Cutting a C₂₁H₁₅ cation with four hexagons into fragments: lower bounds in the Hubbard model

The neutral parent is C₂₁H₁₅, with the SMILES [CH2]c1cc2cc(-c3ccccc3)ccc2c2ccccc12. Its 21 carbons, numbered in that order, have one π orbital each, and the 24 bonds are 1–2–…–12, 13–14–…–21, 2–21, 4–15, 6–13, 7–12 and 16–21. The Hamiltonian is H = −t Σ hᵢⱼ + U Σ nᵢ↑nᵢ↓, where hᵢⱼ = Σσ (c†ᵢσ cⱼσ + h.c.) hops along a bond. Here t = 1 and U = 4, so energies are in units of t.

We bound E₀, the lowest energy of this finite lattice model with 20 π electrons, using interacting pieces of at most six atoms.

Bounds are rounded outwards (lower ones down, upper ones up), unless marked “about”. Gaps and percentages come from the printed numbers.

From above, the best determinant found, with Sᶻ = 1, gives −11.932 and a matrix-product state of bond dimension 300 gives E₀ ≤ −14.807, with a hopping energy of −23.4. For a lower bound, put xᵢ = nᵢ − 1 and qᵢ = xᵢ²/2. Since Σxᵢ = −1, the on-site terms equal 4Σqᵢ − 2, and any multiple μ(Σxᵢ + 1) can be subtracted. If H is cut into pieces, E₀ is at least the sum of their lowest eigenvalues, each taken over all electron numbers N and spins S (Anderson's bound).

Start with the bonds. Each term is shared equally among those of the 24 pieces that contain it. Here μ = −2.4, which leaves a constant of 0.4. Like pieces share a row.

piece | how many | N, S | energy ≥
−h₁₂ + 4q₁ + (4/3)q₂ + 2.4x₁ + 0.8x₂ | 1 | 1, 1/2 | −1.276
−h₂₃ + (4/3)q₂ + 2q₃ + 0.8x₂ + 1.2x₃ | 10 | 2, 0 | −1.350
−h₂,₂₁ + (4/3)(q₂ + q₂₁) + 0.8(x₂ + x₂₁) | 5 | 2, 0 | −1.442
−h₈₉ + 2(q₈ + q₉) + 1.2(x₈ + x₉) | 8 | 2, 0 | −1.237

So E₀ ≥ 0.4 − 1.276 − 10×1.350 − 5×1.442 − 8×1.237 = −31.482. The pieces' ground states disagree: ⟨q₂⟩ is 0.158 in {2, 3} but 0.217 in {1, 2} (the symmetry-averaged trial state has 0.146). Moving a little of a term to the piece where it contributes the higher energy raises the sum.

The next table tunes the shares, then adds a free-electron piece that spans the whole graph (its minimum is −Σ|one-electron levels|), and then lets overlapping pieces trade terms Sᵢ·Sⱼ, xᵢxⱼ and longer hops that cancel in the sum. Each entry has its own tuned μ. A piece that lies inside a larger one is dropped. A linking piece is a bond that those rings miss, with its neighbours if that makes at most six.

pieces | how many | atoms in each | equal | tuned | free piece | trades | gap/hopping energy | seconds
bonds | 24 | 2 | −31.46 | −31.24 | −24.29 | −24.29 | 41% | 5.5
stars (an atom and its neighbours) | 20 | 3–4 | −19.72 | −18.02 | −18.02 | −17.90 | 13% | 12
connected triples | 34 | 3 | −21.74 | −20.51 | −19.99 | −19.65 | 21% | 17
hexagons with linking pieces | 6 | 4–6 | −18.06 | −17.33 | −17.20 | −16.96 | 9.2% | 38
connected sets of four | 55 | 4 | −21.52 | −17.52 | −17.52 | −17.10 | 9.8% | 160
bonds with all their neighbours | 23 | 4–6 | −19.36 | −17.06 | −17.06 | −16.58 | 7.6% | 130

For the bonds with all their neighbours, the three steps remove 51%, 0% and 11% of the equal shares' gap. Without the free piece, the tuned bonds do worse than simply dropping U, which gives about −28.65.

Here is a whole certificate on the hexagons with linking pieces, with the shares from the column “free piece” rounded. Here μ = −1.1, which leaves a constant of −0.9. A piece's slack is its mean in the trial state less its bound.

piece | copies | N, S | energy ≥ | slack
−h₁₂ − 0.6h₂₃ − 0.7h₂,₂₁ + 4q₁ + 3.4q₂ + 0.5q₃ + 0.7q₂₁ + 1.1x₁ + 0.8x₂ + 0.2(x₃ + x₂₁) | 1 | 3, 1/2 | −1.526 | 0.208
−0.4(h₂₃ + h₄,₁₅) − 0.2h₂,₂₁ − 0.8h₃₄ − 0.5h₁₅,₁₆ − 0.3h₁₆,₂₁ + 0.6q₂ + 3.5q₃ + 1.9q₄ + 1.7q₁₅ + 2q₁₆ + 0.9q₂₁ + 0.3(x₂ + x₁₆) + 0.9x₃ + 0.5(x₄ + x₁₅) + 0.2x₂₁ | 1 | 6, 0 | −1.686 | 0.586
−0.8h₄₅ − 0.4h₄,₁₅ − 0.6(h₅₆ + h₆,₁₃) − h₁₃,₁₄ − 0.9h₁₄,₁₅ + 2.1q₄ + 3.5q₅ + 1.2q₆ + 3.4q₁₃ + 4q₁₄ + 2.3q₁₅ + 0.6(x₄ + x₁₅) + x₅ + 0.5x₆ + 0.9x₁₃ + 1.1x₁₄ | 1 | 6, 0 | −2.825 | 0.471
−0.4(h₅₆ + h₆,₁₃ + h₇₈ + h₇,₁₂) − h₆₇ + 0.5q₅ + 2.8q₆ + 2.7q₇ + 0.4(q₈ + q₁₂) + 0.6q₁₃ + 0.1(x₅ + x₈ + x₁₂) + 0.6x₆ + 0.5x₇ + 0.2x₁₃ | 1 | 6, 0 | −1.705 | 0.371
−0.6(h₇₈ + h₇,₁₂) − (h₈₉ + h₉,₁₀ + h₁₀,₁₁ + h₁₁,₁₂) + 1.3q₇ + 3.6(q₈ + q₁₂) + 4(q₉ + q₁₀ + q₁₁) + 0.6x₇ + x₈ + x₁₂ + 1.1(x₉ + x₁₀ + x₁₁) | 1 | 6, 0 | −3.249 | 0.101
−0.7h₁₆,₁₇ − 0.5h₁₆,₂₁ − (h₁₇,₁₈ + h₁₈,₁₉ + h₁₉,₂₀ + h₂₀,₂₁) + 2q₁₆ + 4(q₁₇ + q₁₈ + q₁₉ + q₂₀) + 2.4q₂₁ + 0.8x₁₆ + 1.1(x₁₇ + x₁₈ + x₁₉ + x₂₀) + 0.7x₂₁ | 1 | 5, 1/2 | −3.274 | 0.225
−0.1(h₂,₂₁ + h₁₄,₁₅) − 0.2(h₃₄ + h₄₅ + h₄,₁₅ + h₁₆,₂₁) − 0.5h₁₅,₁₆ − 0.3h₁₆,₁₇ | 1 | free | −2.173 | 0.568

So E₀ ≥ −0.9 − 1.526 − 1.686 − 2.825 − 1.705 − 3.249 − 3.274 − 2.173 = −17.338. The slacks add up to 2.530, which is this certificate's gap up to rounding, and 23% of that lies in the piece on {2, 3, 4, 15, 16, 21}. The best entry in the table of all the cuts gives −16.58 ≤ E₀ ≤ −14.807.